Four spin-½ fermions in a double well, in one dimension

Four spin-½ fermions (ħ = m = 1) move in the continuum on the whole line, in the potential v(x) = −5.5 exp(−(x + 1.5)²) − 5 exp(−(x − 1.5)²). They have the softened dipolar repulsion w(r) = 2/(r² + 1)^(3/2). E is the lowest singlet, and E′ the lowest triplet.

Bounds, including those on v, orbital energies and Onsager's cost, are rounded outwards (lower ones down, upper ones up). Gaps and the percentage recovered come from the printed numbers.

Cutting the line at ±11 with Neumann conditions can only lower E, and v ≥ −0.001 outside. With one, two, three or four particles out there, their repulsion dropped and the rest bounded as below, the energy is at least −10.155 − 0.001 = −10.156, −7.576 − 2 × 0.001 = −7.578, −4.040 − 3 × 0.001 = −4.043 or −4 × 0.001 = −0.004. So a lower bound for |x| < 11 holds on the whole line, up to −10.156.

Inside the cuts, orbitals 1 to 5 have energies of at least −4.040, −3.617, −1.669, −1.216, −0.152. Dropping w gives E ≥ −2 × 4.040 − 2 × 3.617 = −15.314.

Onsager: w is positive definite, so the four particles with countercharges 1.5 and 1.5 at −1.5 and 1.5 have energy ≥ 0, self-terms included. In place of their repulsion, v gains 1.5w(|x + 1.5|) + 1.5w(|x − 1.5|), at a cost of ½(4 + 1.5² + 1.5²)w(0) + 2.25w(3) ≤ 8.643. The new levels inside the cuts give E ≥ −2 × 1.568 − 2 × 1.176 − 8.643 = −14.131, recovering 38% of w's effect (about 3.09).

A preliminary trial state gives E ≤ −12.21. Bazley's inequality w ≥ P[P(w + c)⁻¹P]⁻¹P − c holds for any projection P and shift c > 0. If P keeps the orbital products with energy under the cutoff −12.21 + 6c, all others stay at or above −12.21, and a finite matrix gives the bound. Projected singly, the pairs in the orbitals (1,1,2,2), even or odd under exchange, would trade means for harmonic means:
pair | number | ⟨w⟩ | 1/⟨1/(w + 0.1)⟩ − 0.1
(1,1) even | 1 | 1.432 | 1.152
(1,2) odd | 3 | 0.089 − 0.006 ≈ 0.083 | 0.069
(1,2) even | 1 | 0.089 + 0.006 ≈ 0.095 | 0.070
(2,2) even | 1 | 1.411 | 1.102
First order is about −15.314 + 1.432 + 3 × 0.083 + 0.095 + 1.411 ≈ −12.127. The cutoff −11.61 keeps eight singlets and gives −12.632. The best trial state's main configurations in the first eight orbitals have these uncertified weights.
orbitals | energy | in that matrix's lowest state | in the best trial state
(1,1,2,2) | −2 × 4.040 − 2 × 3.617 = −15.314 | 0.9952 | 0.9732
(1,2,2,5) | −4.040 − 2 × 3.617 − 0.152 = −11.426 | left out | 0.0032
(1,1,2,4) | −2 × 4.040 − 3.617 − 1.216 = −12.913 | 0.0024 | 0.0029
(1,1,2,5) | −2 × 4.040 − 3.617 − 0.152 = −11.849 | 0.0004 | 0.0028
(1,1,4,4) | −2 × 4.040 − 2 × 1.216 = −10.512 | left out | 0.0024
(2,2,3,3) | −2 × 3.617 − 2 × 1.669 = −10.572 | left out | 0.0023
(1,1,3,4) | −2 × 4.040 − 1.669 − 1.216 = −10.965 | left out | 0.0015
all others | – | 0.0020 | 0.0117

Rayleigh–Ritz with walls at ±11 gives upper bounds, and gaps are relative to w's effect, 3.09.
c | cutoff | Neumann states | lower | upper | gap | time
0.1 | −11.61 | 8 | −12.64 | −12.14 | 16% | 50 ms
0.3 | −10.41 | 30 | −12.39 | −12.19 | 6.5% | 80 ms
0.7 | −8.01 | 132 | −12.280 | −12.215 | 2.1% | 0.14 s
1 | −6.21 | 433 | −12.251 | −12.221 | 0.97% | 0.32 s
At the fixed cutoff −8.01, c = 0.035 gives −12.372, c = 0.35 gives −12.304, c = 0.7 gives −12.280 and c = 0.77 gives only the omitted states' −8.01 − 6 × 0.77 = −12.63. Altogether −12.251 ≤ E ≤ −12.221.

The same method encloses the other states.
state | bound without w (inside the cuts) | main orbitals and weight | lower | upper | minus E
lowest triplet | −13.366 | (1,1,2,4), 48% | −10.616 | −10.583 | [1.605, 1.668]
lowest quintet | −10.542 | (1,2,3,4), 92% | −8.717 | −8.680 | [3.504, 3.571]
The ratio of the quintet's excitation energy to the triplet's lies in [2.10, 2.23].

Other repulsions give:
w | E | E′ − E
0.2/(r² + 1)^(3/2) | [−14.99428, −14.99381] | [1.95261, 1.95468]
0.5/(r² + 1)^(3/2) | [−14.5225, −14.5202] | [1.9379, 1.9475]
1/(r² + 1)^(3/2) | [−13.758, −13.739] | [1.860, 1.898]
3/(r² + 1)^(3/2) | [−10.825, −10.764] | [1.224, 1.415]